Laser alignment of bromodichloroborane at 50 GW/cm²

Treat bromodichloroborane (SMILES ClB(Cl)Br) as a rigid rotor with polarizabilities 11.33, 10.34 and 7.01 Å³ along its principal axes of inertia a, b and c (B3LYP/def2-TZVPPD), in a linearly polarized, nonresonant laser. With no angular momentum about the polarization, a state is a function of the polarization's direction n = (x, y, z) in that frame. In GHz, with L = −i n×∇ on the unit sphere, rounded rotational constants, a coupling of 0.3163 per Å³·GW/cm² and an isotropic shift dropped,

H = 3.16 L_x² + 1.73 L_y² + 1.12 L_z² − 68.3x² − 52.7y².

Ignoring nuclear spin, bound the ground level E, the distance δ to the lowest level that is odd under n → −n, and the alignment ⟨x²⟩. All claims are about this model, not about experiment.

Bounds, including derived ones, are rounded outwards (lower ones down, upper ones up). Percentages come from the printed numbers.

Write X = x², Y = y² and Z = z², so that X + Y + Z = 1. Since ‖(iL_x − w·yz)ψ‖² ≥ 0, L_x² ≥ w(Z − Y) − w²YZ for any real w, and cyclically for the other axes. The choices w = (−2.2, 5.55, −3.36) give

3.16 L_x² ≥ −6.952(Z − Y) − 15.2944YZ,
1.73 L_y² ≥ 9.6015(X − Z) − 53.288325ZX,
1.12 L_z² ≥ −3.7632(Y − X) − 12.644352XY,

so H ≥ U ≈ −54.935X − 49.511Y − 16.554Z − 15.294YZ − 53.288ZX − 12.644XY. A quadratic on a triangle is lowest at a corner, or at a stationary point of an edge or of the inside. The corners give −54.935, −49.511 and −16.554, and the stationary points −55.978 at (0.86, 0, 0.14), −55.966 at (0.714, 0.286, 0) and −55.985 at (0.801, 0.112, 0.087). Hence E ≥ −55.99, where the potential alone gives −68.3.

The table shows what each square is worth, with the other w's optimized again. If the w's add to zero, U is the local energy of the exponential of a quadratic form, as in Barta's method. Slack is the distance to the best upper bound below, −54.768273136, relative to the zero-point energy 13.5.

choice | bound | slack
all three free | −55.99 | 9.0%
sum zero: (−2.2, 5.5, −3.3) | −56.00 | 9.1%
without 3.16 L_x² | −56.66 | 14%
without 1.73 L_y² | −62.81 | 60%
without 1.12 L_z² | −58.28 | 26%

Here the third free parameter gains almost nothing over Barta's form.

From above, |x|⁴ has ⟨x²⟩ = 9/11 and energy 2.85·16/7 − 68.3·9/11 − 52.7/11, so E ≤ −54.15, too high by 4.6% of the zero-point energy. To converge, keep the spherical harmonics of one parity up to degree J (Ritz's upper bound), and among the rest replace the potential by −68.3. That lowers H and leaves only degree J + 2 coupled, while higher degrees lie above 1.12(J + 4)(J + 5) − 68.3.

J (even, odd) | E | odd level | δ | time
0, 1 | [−69, −40] | [−63, −48] | [−23, 21] | 10 ms
2, 3 | [−57.2, −52.8] | [−55.14, −54.19] | [−2.4, 3.1] | 10 ms
4, 5 | [−54.83, −54.66] | [−54.712, −54.688] | [−0.06, 0.15] | 10 ms
6, 7 | [−54.7689, −54.7662] | [−54.70531, −54.70503] | [0.0608, 0.0639] | 20 ms
8, 9 | [−54.768277, −54.768255] | [−54.7052535, −54.7052519] | [0.063001, 0.063026] | 30 ms
10, 11 | [−54.768273226, −54.768273136] | [−54.705253290, −54.705253283] | [0.0630198, 0.0630200] | 40 ms

This passes the three squares at J = 4. Without the laser δ would be 2.85, so it is now 0.022 of that. E is concave in the coefficient 68.3 of −x², with slope −⟨x²⟩. It is at least −54.2193 at 67.6 and −55.3197 at 69, and at most −54.7682 midway. So (−54.2193 + 54.7682)/0.7 ≤ ⟨x²⟩ ≤ (−54.7682 + 55.3197)/0.7, and the a axis of bromodichloroborane has 0.7841 ≤ ⟨x²⟩ ≤ 0.7879. The last Ritz state has means (0.786, 0.131, 0.083) for (X, Y, Z), uncertified.

Gaps and ratios use the printed bounds unless stated. Intermediate decimals and uncertified values are each rounded from full precision.